One qubit and three modes with transverse coupling

With Pauli matrices X, Y, Z and untruncated oscillators a, b and c, in units of a's quantum,
H = Z + a†a + b†b + 0.5c†c + 0.8X(a + a†) + 0.5X(b + b†) + 0.8X(c + c†).
Bound the ground energy E from below, by sums of squares and by constraints on the ground state's moments.

Bounds are rounded outwards (lower ones down, upper ones up). Gaps and percentages come from the printed numbers, unless stated otherwise.

H is real and commutes with Z(−1)^(a†a + b†b + c†c). A Ritz state with up to 17 quanta gives E ≤ −2.29846, which is S ≈ 1.30 below the uncoupled level at −1.000. Dropping the squares A†A with A = 0.8X + a, A†A with A = 0.5X + b and 0.5A†A with A = 1.6X + c leaves −2.17 + Z, so E ≥ −3.1700, a gap of 0.67 S.

Any other squares A†A may be dropped too, if what remains acts on the qubit alone. Letting A combine a, a†, b, b†, c, c† and qubit operators of the same symmetry gives −2.4701, closing 80% of that gap. Further terms in A, the best pair first, with the runners-up in brackets:
Zc and Zc†: −2.3683, 92% closed (in their place, the pair with Za would reach about −2.4063 and that with Zb −2.4352).
Za and Za†: −2.3605, 93% closed (in their place, the pair with Zb would reach about −2.3649).

Pruned and rounded, such a certificate is H = R + Σ Qᵢⱼvᵢ†vⱼ, with Q positive semidefinite and given by its lower triangle:
v = (X, iY, a, a†, b, c, c†, Zc, Zc†),
Q = [1.354; −0.523, 0.973; 0.742, −0.097, 0.983; 0.058, −0.097, 0, 0.017; 0.5, 0, 0, 0, 1; 0.203, 0.015, −0.017, −0.007, 0, 0.183; 0.043, −0.081, 0.007, 0.017, 0, −0.022, 0.02; −0.128, 0.46, 0.021, −0.03, 0, 0.023, −0.019, 0.267; −0.032, 0.094, 0.03, −0.021, 0, 0.019, −0.023, 0.022, 0.03].
Expanding reproduces H's terms with oscillators, for example:
Xa: 0.742 + 0.058 = 0.8
Xb: 0.5
Xc: 0.203 + 0.043 + 0.46 + 0.094 = 0.8
a†a: 0.983 + 0.017 = 1
b†b: 1
c†c: 0.183 + 0.02 + 0.267 + 0.03 = 0.5
iYa: 0.097 − 0.097 = 0
iYc: 0.128 − 0.032 − 0.015 − 0.081 = 0
ac: 0.007 − 0.007 = 0
c†a: −0.017 + 0.017 = 0
What remains is R = −2.394, so E ≥ −2.394. This short version closes 89% of the first gap.

Allowing every A that is linear in the oscillators is the same as minimizing ⟨H⟩ over moments of degree 2 with all ⟨A†A⟩ ≥ 0, and gives −2.3580. An eigenstate also has ⟨[H, O]⟩ = 0, which that optimum violates. Of the most violated cases, these four gain most, with shares from unrounded bounds:
[H, Xc] = −0.8 − 0.5Xc + 2iYc has the mean 0.14. Imposed alone, it closes 45% of what is left.
[H, Xa] = −0.8 − Xa + 2iYa has the mean 0.077. Imposed alone, it closes 6.0% of what is left.
[H, Xb] = −0.5 − Xb + 2iYb has the mean 0.048. Imposed alone, it closes 2.2% of what is left.
[H, iYc] = −0.8Z + 2Xc − 0.5iYc − 1.6(Zac + Za†c + Zc² + Zc†c) − Zbc − Zb†c has the mean 0.15. Imposed alone, it closes under 1% of what is left.
A ground state has ⟨O†[H, O]⟩ ≥ 0 as well, since O cannot lower its energy. The cases that limit the fourth moments are
O = a²: ⟨1.6Xa†²a + 2a†²a²⟩ ≤ 0.
O = ab: ⟨0.5Xa†b†a + 0.8Xa†b†b + 2a†b†ab⟩ ≤ 0.
O = ac: ⟨0.8(Xa†c†a + Xa†c†c) + 1.5a†c†ac⟩ ≤ 0.
O = b²: ⟨Xb†²b + 2b†²b²⟩ ≤ 0.
O = bc: ⟨0.8Xb†c†b + 0.5Xb†c†c + 1.5b†c†bc⟩ ≤ 0.
O = c²: ⟨1.6Xc†²c + c†²c²⟩ ≤ 0.

In the table O runs over the products whose commutator fits the degree, and ⟨Oᵢ†[H, Oⱼ]⟩ is a positive matrix.
constraints | moments | lower bound | gap/S | time
degree 2: squares | 31 | −2.3580 | 0.046 | 10 ms
and [H, O] | 31 | −2.3071 | 0.0066 | 20 ms
and O†[H, O] | 31 | −2.3071 | 0.0066 | 40 ms
degree 4: squares alone | 219 | −2.3580 | 0.046 | 0.2 s
and O†[H, O] for O = a², ab, ac, b², bc, c² | 219 | −2.3113 | 0.0099 | 0.1 s
and [H, O] | 219 | −2.3006 | 0.0016 | 0.2 s
and O†[H, O] | 219 | −2.29860* | 1.1e-4 | 0.4 s
*Proved, but the solver was too inaccurate to tell whether these constraints give more.
Squares of degree 4 alone gain nothing, as their quartic terms cannot cancel. The solver's residuals are bounded with the ground state's ‖aᵏψ‖ ≤ 0.8ᵏ, ‖bᵏψ‖ ≤ 0.5ᵏ and ‖cᵏψ‖ ≤ 1.6ᵏ, which follow from taking those powers for O. Maximizing ⟨H⟩ under the last row's constraints gives E ≤ −2.2967 with no trial state.

With ⟨H⟩ held below the Ritz bound, the sixth row encloses these moments of the equal mixture of ground states:
moment | first row's optimum (uncertified) | proved
⟨Z⟩ | −0.304 | [−0.28, −0.25]
⟨Xa⟩ | −0.741 | [−0.75, −0.73]
⟨Xb⟩ | −0.463 | [−0.468, −0.459]
⟨Xc⟩ | −1.448 | [−1.49, −1.44]
⟨a²⟩ | 0.593 | [0.58, 0.60]
⟨a†a⟩ | 0.577 | [0.57, 0.60]
⟨b†b⟩ | 0.225 | [0.224, 0.232]
⟨c†c⟩ | 2.220 | [2.23, 2.36]